Covering a molecule with small reduced density matrices: 10 electrons in 8 orbitals of the cation [CH2+]Cl with its C–Cl bond stretched to 1.80 Å

The cation CH₂Cl⁺ (SMILES [CH2+]Cl), with its C–Cl bond stretched from 1.57 to 1.80 Å. It lies in the yz plane. Bond lengths in Å: C–H3 1.10. We keep 10 electrons in 8 atom-centred combinations of RHF/def2-SVP orbitals, and freeze the other 14. They are 1 = s(Cl), 2 = sp(C→Cl), 3 = sp(Cl→C), 4 = sp(C→H3), 5 = s(H3), 6 = px(Cl), 7 = py(Cl), 8 = px(C).

H = Σ h_pq E_pq + ½ Σ (pq|rs)(E_pq E_rs − δ_qr E_ps), where E_pq = a_p†a_q + b_p†b_q, and a and b annihilate up and down electrons. Our bounds are for this finite model, defined by these rounded integrals, with h_pq = h_qp, (pq|rs) = (qp|rs) = (rs|pq) and all others zero. Repulsion integrals under 6 were replaced by their mean field. All energies are in millihartree.
h11 = −4914, h22 = −4295, h33 = −4770, h44 = −3948, h55 = −2985, h66 = −4426, h77 = −4416, h88 = −3731, h12 = −52, h13 = −370, h14 = 13, h15 = −14, h17 = −18, h23 = −367, h24 = −199, h25 = −83, h27 = −11, h34 = 26, h35 = −42, h37 = −16, h45 = −417, h47 = −41, h57 = 17, h68 = −47
(11|11) = 619, (11|22) = 297, (11|33) = 525, (11|44) = 234, (11|55) = 182, (11|66) = 532, (11|77) = 534, (11|88) = 242, (22|22) = 766, (22|33) = 420, (22|44) = 618, (22|55) = 360, (22|66) = 326, (22|77) = 324, (22|88) = 592, (33|33) = 640, (33|44) = 310, (33|55) = 222, (33|66) = 514, (33|77) = 512, (33|88) = 318, (44|44) = 828, (44|55) = 511, (44|66) = 257, (44|77) = 258, (44|88) = 615, (55|55) = 814, (55|66) = 196, (55|77) = 199, (55|88) = 377, (66|66) = 544, (66|77) = 483, (66|88) = 269, (77|77) = 543, (77|88) = 263, (88|88) = 616
(12|12) = 6, (13|13) = 78, (16|16) = 108, (17|17) = 110, (23|23) = 16, (24|24) = 56, (25|25) = 8, (28|28) = 57, (36|36) = 45, (37|37) = 43, (45|45) = 16, (48|48) = 71, (67|67) = 30
(11|12) = 18, (11|13) = −34, (11|23) = −10, (11|24) = 12, (11|25) = 10, (11|34) = −13, (11|68) = −6, (22|12) = −38, (22|13) = 63, (22|23) = 27, (22|24) = 24, (22|25) = 25, (22|45) = −17, (33|13) = 67, (33|23) = 28, (33|24) = 19, (33|25) = 14, (33|34) = −14, (33|47) = 7, (44|12) = −33, (44|13) = 43, (44|15) = −6, (44|17) = 6, (44|24) = 11, (44|27) = 7, (44|34) = 15, (44|37) = 6, (44|45) = 13, (44|47) = −17, (44|68) = −13, (55|12) = −15, (55|13) = 25, (55|15) = −8, (55|17) = 11, (55|25) = −33, (55|27) = 6, (55|34) = 10, (55|37) = 7, (55|45) = 32, (55|47) = −9, (66|13) = 28, (66|23) = 6, (66|24) = 14, (66|25) = 10, (66|34) = −11, (77|13) = 26, (77|24) = 14, (77|25) = 11, (77|34) = −11, (88|12) = −30, (88|13) = 44, (88|25) = 13, (88|34) = 9, (88|45) = −7, (88|47) = −7, (88|68) = −8
(12|13) = −14, (13|23) = 19, (16|18) = −6, (16|28) = 10, (16|36) = 32, (16|38) = 6, (17|24) = 8, (17|37) = 29, (23|24) = 6, (24|34) = −6, (24|37) = 9, (28|36) = 12, (28|48) = 29

We want to raise a lower bound on the energy E of the lowest singlet by treating small clusters of orbitals exactly. Which clusters should they be, and how much does it matter that they agree where they overlap? The variational 2-RDM (two-electron reduced density matrix) lower bound, or bootstrap, is a semidefinite program. Its unknowns are the one- and two-body moments (expectation values), and it minimizes ⟨H⟩ under conditions that the true state meets. The moments that it finds, the minimizer, need not be those of any state. They can be taken real, and averaged over spin rotations and the changes of orbitals' signs that leave H unchanged. We start with the sum rules ⟨N⟩ = 10, ⟨E_pq N⟩ = 10⟨E_pq⟩ and ⟨S²⟩ = 0, and with ⟨O†O⟩ ≥ 0 for every O that removes two electrons (the P condition), adds two (Q) or moves one (G). At each step we try several further conditions, and keep the cheapest that gains at least two thirds as much as the best.

For orbital 1, say, α1 = a1†a1, β1 = b1†b1, α1′ = 1 − α1, n1 = E11, q1 = n1 − 1, S1 is its spin, and s1 projects on single occupation. A configuration lists the number of electrons in each orbital. The upper bound comes from a trial state, here the lowest singlet eigenvector, at −27553.495. Its main configurations, with their weights rounded down, are 21111220 19.0%, 21120220 12.1%, 21111121 12.1%, 20211121 7.9%, 22011220 7.7%, 21120121 6.4%. Numbers are computed in floating point unless they are called proved. Proved bounds are rounded outwards. Unproved energies and gains can be off by 1 in their last digit, as we round them so that they add up. Working uses the printed numbers, an expectation value given without working uses the unrounded moments, and a 0 may be a small number rounded.

Step 1. P, Q and G give −27561.874, which leaves a gap of 8.379. We show a few of the moments, rounded, in units of 10⁻⁵. We mostly pick ones that differ a lot from the trial state's, or that a test below depends on.
moment | meaning | trial state | minimizer
S4·S5 | spin correlation of sp(C→H3) and s(H3) | −40857 | −41644
S4·S6 | spin correlation of sp(C→H3) and px(Cl) | −1420 | −2427
S4·S8 | spin correlation of sp(C→H3) and px(C) | 1296 | 2377
S5·S6 | spin correlation of s(H3) and px(Cl) | 1331 | 2176
S5·S8 | spin correlation of s(H3) and px(C) | −1462 | −2514
E42 | an electron from sp(C→Cl) to sp(C→H3) | 3741 | 4003
E84² | a pair from sp(C→H3) to px(C) | −2545 | −4371
Against the trial state, the minimizer changes the terms of H that move no electrons by −9.60. Among the others, it saves most on moving an electron from sp(C→Cl) to sp(C→H3) (−1.51), then a pair from sp(C→H3) to px(C) (−1.30), then two electrons from sp(C→Cl) and sp(C→H3) to px(C) (−0.84).

Erdahl's T1 condition is ⟨O†O + OO†⟩ ≥ 0 for any sum O of products of three annihilators. The three-body terms cancel. T2 is like T1, but for products of a creator followed by two annihilators. The negative eigenvalues of the whole T1 matrix, over spin orbitals, add up to −17668 in those units, with most weight on products of the orbitals 458 (11%), 245 (4%), 236 (4%) and 345 (4%). Those of T2 add up to −91659, led by 6†45 (2%), 8†23 (2%), 8†45 (2%) and 4†45 (2%).

To find the numbered tests, we scan thousands of simple inequalities at the minimizer, and pick a few that it breaks, favouring short ones with a large estimated gain.

(1) X = α4 + α5 + α8 − 1 takes integer values, so X(X − 1) ≥ 0.
⟨½X(X − 1)⟩ = ⟨1 − α4 − α5 − α8 + α4α5 + α4α8 + α5α8⟩ = 100000 − 61314 − 39092 − 22067 + 629 + 13766 + 7986 = −92, which is impossible. The trial state gives 141.

(2) This tests the amplitude for moving an electron from px(Cl) to px(C) with the T1 operators u = a4a5a8 and v = a4a5a6, writing (u,v) for ⟨u†v + vu†⟩.
(u,u) = ⟨α4α5α8 + α4′α5′α8′⟩ = ⟨1 − α4 − α5 − α8 + α4α5 + α4α8 + α5α8⟩ = 100000 − 61314 − 39092 − 22067 + 629 + 13766 + 7986 = −92, which is already impossible
(v,v) = ⟨α4α5α6 + α4′α5′α6′⟩ = ⟨1 − α4 − α5 − α6 + α4α5 + α4α6 + α5α6⟩ = 100000 − 61314 − 39092 − 78220 + 629 + 47578 + 31122 = 703
(u,v) = ⟨−a8†a6 + a8†a6α4 + a8†a6α5⟩ = −36919 + 23408 + 13903 = 392
For O = 3u − v, (O,O) = 9(−92) + 703 − 6(392) = −2477, which is impossible. The trial state gives 684.

We can ask that a few orbitals have a positive reduced density matrix, with only the electron numbers and spins that the other orbitals can complete. Its higher moments are new unknowns, shared with any other condition on those orbitals.
A condition's cost is its number of Lagrange multipliers: one for an equation or inequality, and r(r + 1)/2 for each spin block with r rows, which makes 6304 for P, Q and G. Its least eigenvalue is that of its matrix at the current minimizer, in the moments' units, with a row for each distinct product of operators. Its gain is the rise in the bound when we add it and solve again. A density matrix has a row for each allowed state. Higher moments are chosen to make the least eigenvalue as large as possible, even where kept conditions share them.
We rank the small sets of orbitals by an estimate of their gain, and try the leading ones and a few others. Once we have kept two sets of four orbitals, we rank only sets of three, and try a set of four only if a test points to it or it was a runner-up in the last step.
condition | cost | least eigenvalue | gain
density matrix of {2,4,5} | 105 | −14 | 0.266
density matrix of {2,4,6} | 105 | 70 | 0.000
density matrix of {4,5,6} | 105 | −17 | 0.428
density matrix of {4,5,8} | 105 | −19 | 0.614
density matrix of {2,3,4,5} | 902 | −15 | 2.131
density matrix of {2,4,5,8} | 902 | −12 | 2.511
density matrix of {4,5,6,8} | 902 | −13 | 1.710
We keep the density matrix of {2,4,5,8}, and the gap falls to 5.868.

T2′ extends T2 by letting each of its two squares add its own single annihilators, on any of the same orbitals, to O. Braces limit O to some orbitals. Doublet or quartet limits O to that spin. An independent density matrix keeps its higher moments to itself, which matters only if it has two or more orbitals in common with another. Three-positivity is ⟨O†O⟩ ≥ 0 for every O with terms of degree one and three, with the three-body moments as new unknowns.
How much of that density matrix was needed? Each of these follows from it, and is tried in its place.
condition | cost | least eigenvalue | gain | part of its gain
T1 on {2,4,5,8} | 220 | −212 | 0.350 | 14%
quartet T2 on {2,4,5,8} | 300 | −169 | 0.337 | 13%
density matrices of {2,4,5}, {2,4,8}, {2,5,8} and {4,5,8} | 420 | −20 | 0.847 | 34%
independent density matrices of {2,4,5}, {2,4,8}, {2,5,8} and {4,5,8} | 420 | – | 0.712 | 28%
T2′ on {2,4,5,8} | 2928 | −595 | 1.525 | 61%
T1 on {2,4,5,8} plus T2′ on {2,4,5,8} | 3148 | – | 1.581 | 63%
three-positivity on {2,4,5,8} | 5732 | −598 | 2.104 | 84%

Step 2. The unit is now 10⁻⁴.
moment | meaning | trial state | minimizer
q8 | excess electrons in px(C) | −5747 | −5506
s8 | px(C) singly occupied | 3986 | 4210
S4·S6 | spin correlation of sp(C→H3) and px(Cl) | −142 | −254
S5·S8 | spin correlation of s(H3) and px(C) | −146 | −256
E47 | an electron from py(Cl) to sp(C→H3) | 832 | 901

(3) X = q6 + q8, the electrons in px(Cl) and px(C) less 2, takes integer values, so X² ≥ X.
⟨X⟩ = ⟨q6 + q8⟩ = 5597 + (−5506) = 91
⟨X²⟩ = ⟨2 − s6 − s8 + 2 q6q8⟩ = 20000 − 4180 − 4210 + 2(−5784) = 42
⟨½X(X − 1)⟩ = ½(42) − ½(91) = −24.5, which is impossible. The trial state gives 22.9.

condition | cost | least eigenvalue | gain if independent | gain
density matrix of {6,8} | 15 | −3.0 | – | 0.035
density matrix of {2,3,4} | 105 | −0.92 | 0.058 | 0.078
density matrix of {2,5,7} | 105 | 0.02 | 0.000 | 0.001
density matrix of {2,6,8} | 105 | −1.7 | 0.128 | 0.137
density matrix of {3,6,8} | 105 | −1.3 | – | 0.092
density matrix of {2,3,4,5} | 902 | −1.0 | 0.699 | 0.837
density matrix of {2,3,4,8} | 902 | −0.58 | 0.739 | 0.905
density matrix of {2,3,6,8} | 902 | −0.95 | 0.587 | 0.596
density matrix of {4,5,6,8} | 902 | −0.57 | 0.328 | 0.465
We keep the density matrix of {2,3,4,8}, and the gap falls to 4.963.

Step 3.
moment | meaning | trial state | minimizer
S4·S6 | spin correlation of sp(C→H3) and px(Cl) | −142 | −236
S4·S8 | spin correlation of sp(C→H3) and px(C) | 130 | 216
S5·S8 | spin correlation of s(H3) and px(C) | −146 | −255
E21 | an electron from s(Cl) to sp(C→Cl) | 197 | 225
E47 | an electron from py(Cl) to sp(C→H3) | 832 | 901

The negative eigenvalues of T1 add up to −745, led by 458 (7%), 236 (5%), 456 (4%) and 688 (4%). Those of T2 add up to −3688, led by 8†26 (3%), 6†68 (2%), 6†38 (2%) and 4†68 (2%).

condition | cost | least eigenvalue | gain if independent | gain
density matrix of {1,2,3} | 105 | −0.01 | 0.000 | 0.070
density matrix of {1,2,4} | 105 | 0.10 | 0.000 | 0.000
density matrix of {3,5,6} | 105 | 6.8 | – | 0.000
density matrix of {4,5,7} | 105 | −0.35 | 0.023 | 0.115
density matrix of {2,3,4,5} | 902 | −0.33 | 0.293 | 0.553
density matrix of {2,3,6,8} | 902 | −0.55 | 0.382 | 0.543
We keep the density matrix of {2,3,4,5}, and the gap falls to 4.410.

Step 4.
moment | meaning | trial state | minimizer
S4·S6 | spin correlation of sp(C→H3) and px(Cl) | −142 | −218
S4·S8 | spin correlation of sp(C→H3) and px(C) | 130 | 201
S5·S8 | spin correlation of s(H3) and px(C) | −146 | −235
E21 | an electron from s(Cl) to sp(C→Cl) | 197 | 225
E47 | an electron from py(Cl) to sp(C→H3) | 832 | 897
Against the trial state, the minimizer changes the terms of H that move no electrons by −4.16. Among the others, it saves most on moving an electron from s(Cl) to sp(C→Cl) (−1.14), then an electron from py(Cl) to sp(C→H3) (−0.71), then an electron from px(Cl) to px(C) (−0.70).

condition | cost | least eigenvalue | gain if independent | gain
density matrix of {1,2,3} | 105 | −0.01 | 0.001 | 0.046
density matrix of {1,2,4} | 105 | 0.11 | 0.000 | 0.000
density matrix of {1,2,5} | 105 | 0.08 | 0.000 | 0.000
density matrix of {1,4,5} | 105 | 0.07 | 0.000 | 0.000
density matrix of {4,5,7} | 105 | −0.13 | 0.005 | 0.058
density matrix of {2,3,6,8} | 902 | −0.62 | 0.420 | 0.570
We keep the density matrix of {2,3,6,8}, and the gap falls to 3.840.

In one more step we solve with 4 conditions, but the one that we would keep narrows the gap by only 2%. We stop without it.

These four additions cost 3608. Leaving out each addition in turn would lose 1.315, 0.572, 0.580 and 0.570. For comparison, P, Q and G would leave 2.991 with all of T1 at a cost of 15792, or 0.443 with all of T2′ at a cost of 164856.

For the conditions that we kept, the Lagrange multipliers write H as a constant plus terms with nonnegative expectation values (a sum-of-squares certificate, too long to print). Rounding them and the trial state, checking in exact arithmetic and rounding the result outwards proves −27557.336 ≤ E ≤ −27553.495.
Evaluating the certificate in the trial state shows where the remaining gap is, rounded so as to add up: 0.562 in P, 0.380 in Q, 1.874 in G, 0.331 in the density matrix of {2,4,5,8}, 0.218 in the density matrix of {2,3,4,8}, 0.283 in the density matrix of {2,3,4,5} and 0.192 in the density matrix of {2,3,6,8}.